An electron in a nanocrystal of tetrahedral symmetry with 30 facets

In nm, the crystal is cut out by x ≤ 2, x + y ≤ 3 and 2x + y + z ≤ 5, with their images under permutations of x, y and z and changes of two signs. Bound the lowest eigenvalue λ of the continuum −∇² with hard walls, and the confinement energy 38.1λ/m meV for an effective mass of m = 0.067 electron masses.

Bounds are rounded outwards (lower ones down, upper ones up). Gaps, percentages and energies in meV come from the printed bounds.

facet | copies | corners | area | distance from (0, 0, 0) | copies×area/distance
x = 2 | 6 | (2, 0, −1), (2, 1, −1), (2, 1, 0), (2, 0, 1), (2, −1, 1), (2, −1, 0) | 3 | 2 | 9
x + y = 3 | 12 | (2, 1, −1), (3/2, 3/2, −3/2), (1, 2, −1), (1, 2, 0), (3/2, 3/2, 1/2), (2, 1, 0) | 3√2/2 | 3√2/2 | 12
2x + y + z = 5 | 12 | (2, 1, 0), (3/2, 3/2, 1/2), (5/4, 5/4, 5/4), (3/2, 1/2, 3/2), (2, 0, 1) | 5√6/8 | 5√6/6 | 9

The volume is 12 + 18 + 25/2 = 85/2, and a ball of that volume has a lower level (Faber–Krahn), so λ ≥ 2.105. A trial state that is constant on scaled copies of the surface gives λ ≤ π²Σ(area/distance)/(3×volume) ≈ π²×30.000/(3×42.500), at most 2.323.

The section at height z or −z has the area S = 14 − 2z² for 0 ≤ z ≤ 1/2, 43/3 − 4z/3 − 2z²/3 for 1/2 ≤ z ≤ 1, 49/3 − 4z/3 − 8z²/3 for 1 ≤ z ≤ 5/4, 8 + 12z − 8z² for 5/4 ≤ z ≤ 3/2 and 35 − 24z + 4z² for 3/2 ≤ z ≤ 2. By Faber–Krahn in the plane it costs at least V = (2.4048255…)²π/S, so the lowest level of −f″ + Vf is a lower bound. With each slab's least V, integrate −f″ + Vf = 2.02f downwards from f(2) = 0:

down to z | largest S | V ≥ | −f′/f
1.9 | 3.840 | 4.73 | 10.1
1.8 | 4.760 | 3.81 | 5.13
1.7 | 5.760 | 3.15 | 3.47
1.6 | 6.840 | 2.65 | 2.62
1.5 | 8.000 | 2.27 | 2.10
1.4 | 9.120 | 1.99 | 1.73
1.3 | 10.08 | 1.80 | 1.46
1.2 | 10.89 | 1.66 | 1.24
1.1 | 11.64 | 1.56 | 1.06
1 | 12.33 | 1.47 | 0.910
0.9 | 12.59 | 1.44 | 0.781
0.8 | 12.84 | 1.41 | 0.668
0.7 | 13.073 | 1.38 | 0.566
0.6 | 13.29 | 1.36 | 0.473
0.5 | 13.50 | 1.34 | 0.386
0.4 | 13.68 | 1.32 | 0.304
0.3 | 13.82 | 1.31 | 0.226
0.2 | 13.92 | 1.30 | 0.151
0.1 | 13.98 | 1.29 | 0.076
0 | 14.00 | 1.29 | 0.0031

With no node and f still growing at the middle, λ ≥ 2.02. Among states even under x ↔ y and x ↔ −y, Liu's Crouzeix–Raviart bound (12988 faces) puts the first two levels above 2.00 and 3.8. Given the second, Lehmann–Goerisch turns each Ritz upper bound into a lower one, here with polynomials on 80 tetrahedra:

degree | functions | lower | upper | gap/upper | time
2 | 78 | 2.07 | 2.23 | 7.2% | 30 ms
3 | 293 | 2.150 | 2.161 | 0.51% | 50 ms
4 | 732 | 2.1550 | 2.1579 | 0.13% | 0.1 s
6 | 2602 | 2.15652 | 2.15702 | 0.023% | 0.8 s

With 2.15652 ≤ λ ≤ 2.15702, the energy is 1226.31 to 1226.61 meV, of which Faber–Krahn proves 98% and the slices 94%. The lowest level that is odd under x ↔ y lies in [4.378, 4.391], by the same method, so it is 1262.9 to 1270.7 meV higher.